Ground-state bootstrap of coupled anharmonic modes

On the whole of ℝ², with ħ = 1, H = ½(p_x² + p_y²) + V and
  V = −2x² + 0.5x⁴ + 0.5y⁴ + 0.5xy + 0.5xy².
Bound the ground energy E₀ on both sides.

Bounds, including derived ones, are rounded outwards (lower ones down, upper ones up). Widths, growth factors and percentages come from the printed numbers.

The partial derivatives of V are
  V_x = 2x³ + 0.5y² − 4x + 0.5y
  V_y = 2y³ + xy + 0.5x
Stationarity, ⟨[H, O]⟩ = 0, gives
  O = xp_x: ⟨p_x²⟩ = 2⟨x⁴⟩ + 0.5⟨xy²⟩ − 4⟨x²⟩ + 0.5⟨xy⟩
  O = yp_y: ⟨p_y²⟩ = 2⟨y⁴⟩ + ⟨xy²⟩ + 0.5⟨xy⟩
  O = p_x: 2⟨x³⟩ + 0.5⟨y²⟩ − 4⟨x⟩ + 0.5⟨y⟩ = 0
  O = p_y: 2⟨y³⟩ + ⟨xy⟩ + 0.5⟨x⟩ = 0
So E₀ = ⟨ε⟩, with ε = 1.5x⁴ + 1.5y⁴ + 1.25xy² − 4x² + xy.

Every state has ⟨O†O⟩ ≥ 0, and the ground state also has ⟨O†[H, O]⟩ ≥ 0, as O cannot lower its energy. For O = ∂_x + W, with a polynomial W, these are ⟨P⟩ ≥ 0 and ⟨N⟩ ≥ 0, where
  P = xV_x + W² − W_x, N = ½V_xx − 2WV_x + 0.5|∇W|², and likewise in the other variables.

From below:
  O = ∂_x + 0.1 + 0.4x + 0.1y − 0.4x² + 0.9y²: P₁ = 2.16x⁴ − 0.72x²y² + 0.81y⁴ − 0.32x³ − 0.08x²y + 1.22xy² + 0.18y³ − 3.92x² + 0.58xy + 0.19y² + 0.88x + 0.02y − 0.39
  O = ∂_y − 0.3 + 0.4x + 1.2y + 0.1x² + 0.1xy: P₂ = 0.01x⁴ + 0.02x³y + 0.01x²y² + 2y⁴ + 0.08x³ + 0.32x²y + 1.24xy² + 0.1x² + 1.4xy + 1.44y² − 0.34x − 0.72y − 1.11
  ε − 0.5P₁ − 0.5P₂ = 0.415x⁴ − 0.01x³y + 0.355x²y² + 0.095y⁴ + 0.12x³ − 0.12x²y + 0.02xy² − 0.09y³ − 2.09x² + 0.01xy − 0.815y² − 0.27x + 0.35y + 0.75
This equals −2 + vᵀGv, where the positive pivots of G's Gaussian elimination show that it is a sum of squares:
  v = (y², xy, x², y, x, 1), G = [0.095, 0, 0.165, −0.045, 0.0153, −0.439; 0, 0.025, −0.005, −0.0053, 0.00188, 0.0099; 0.165, −0.005, 0.415, −0.06188, 0.06, −1.06; −0.045, −0.0053, −0.06188, 0.063, −0.0049, 0.175; 0.0153, 0.00188, 0.06, −0.0049, 0.03, −0.135; −0.439, 0.0099, −1.06, 0.175, −0.135, 2.75], pivots ≈ 0.095, 0.025, 0.13, 0.039, 0.018, 0.021
Hence E₀ ≥ −2.

From above:
  O = ∂_x + 1.2x + 0.1y: N₃ = −4.8x⁴ − 0.4x³y − 1.2xy² − 0.1y³ + 12.6x² − 0.4xy − 0.1y² − 1.275
  O = ∂_y + 0.1x + 2y: N₄ = −0.4xy³ − 8y⁴ − 0.2x²y − 4xy² − 0.1x² − 2xy + 3y² + 0.5x + 2.005
  −ε − 0.324N₃ − 0.277N₄ + 0.01V_x − 0.02V_y = 0.0552x⁴ + 0.1296x³y + 0.1108xy³ + 0.716y⁴ + 0.02x³ + 0.0554x²y + 0.2468xy² − 0.0076y³ − 0.0547x² − 0.3364xy − 0.7936y² − 0.1885x + 0.005y − 0.142285
This equals −0.54 + vᵀGv:
  v = (y², xy, x², y, x, 1), G = [0.716, 0.0554, −0.057, −0.0038, 0.12, −0.41; 0.0554, 0.114, 0.0648, 0.0034, 0.03, −0.15; −0.057, 0.0648, 0.0552, −0.0023, 0.01, −0.048; −0.0038, 0.0034, −0.0023, 0.0264, −0.0182, 0.0025; 0.12, 0.03, 0.01, −0.0182, 0.0413, −0.09425; −0.41, −0.15, −0.048, 0.0025, −0.09425, 0.397715], pivots ≈ 0.72, 0.11, 0.0070, 0.023, 0.0030, 0.028
Hence E₀ ≤ 0.54.

Give weight 1 to x and y and weight 2 to each momentum. Both conditions, for all O up to a total weight, and stationarity, for products of two such O, form a semidefinite program in the moments. Its least and greatest ⟨H⟩ bound E₀, and its duals are checked exactly. The width between the bounds is relative to the zero-point energy, E₀ − min V ≈ 2.33.

constraints | free moments | lower | upper | width | seconds
⟨V⟩ with position moments only | 14 | −2.9813 | none | — | 0.01
weight 2, without ⟨O†[H, O]⟩ ≥ 0 | 11 | −1.83 | none | — | 0.02
weight 2 (8 operators) | 17 | −1.83 | 0.34 | 0.93 | 0.04
weight 3 (16 operators) | 35 | −0.76 | 0.08 | 0.36 | 0.09
weight 4 (30 operators) | 52 | −0.6563 | −0.12 | 0.23 | 0.4
weight 5 (50 operators) | 85 | −0.653883 | −0.6451 | 0.0038 | 2
weight 6 (80 operators) | 115 | −0.6538026 | −0.653773 | 1.3×10⁻⁵ | 10
weight 7 (120 operators) | 167 | −0.65380108 | −0.65380098 | 4.3×10⁻⁸ | 56

Trial states give E₀ ≤ −0.627 (Hartree product) and E₀ ≤ −0.65380105 (44 oscillator states a variable). The bootstrap's upper bound passes the first at weight 5.

With constraints left out at weight 5, each bound's distance from the opposite end of the best interval, [−0.65380108, −0.65380105], grows by the factor in brackets:

restriction | lower | upper
no product of two momenta | −0.6551 (×16) | −0.16 (×57)
⟨O†[H, O]⟩ ≥ 0 only to weight 4, stationarity kept | −0.6563 (×30) | −0.12 (×61)
⟨O†O⟩ only to weight 4 | −0.6550 (×15) | −0.35 (×35)
no O of weight 5 acts on x | −0.6561 (×28) | −0.14 (×59)
no O of weight 5 acts on y | −0.65408 (×3.4) | −0.579 (×8.6)

The same constraints bound other means. The further columns are uncertified.

mean of | certified at weight 5 | a loose optimum at weight 2, without ⟨O†[H, O]⟩ ≥ 0 | Hartree product state
x | [−1.228, −1.185] | −0.058 | −1.26
y | [0.496, 0.511] | 0.18 | 0.51
x² | [1.784, 1.800] | 2.17 | 1.82
y² | [0.6516, 0.6588] | 0.75 | 0.65
xy | [−0.689, −0.676] | −0.79 | −0.65
x⁴ | [4.524, 4.578] | 4.75 | 4.62
p_x² | [1.153, 1.183] | 0.21 | 1.22

The covariance of x and y is in [−0.102, −0.048], so they are anticorrelated. The variance of y is at least 0.39, so the dipole sum rule makes its polarizability at least 4 × 0.39² ≥ 0.608. A Gaussian with variances 0.19 and 0.33, centred at (−1.3, 0.52), gives E₀ ≤ −0.538, above the best upper bound by 5.0% of the zero-point energy.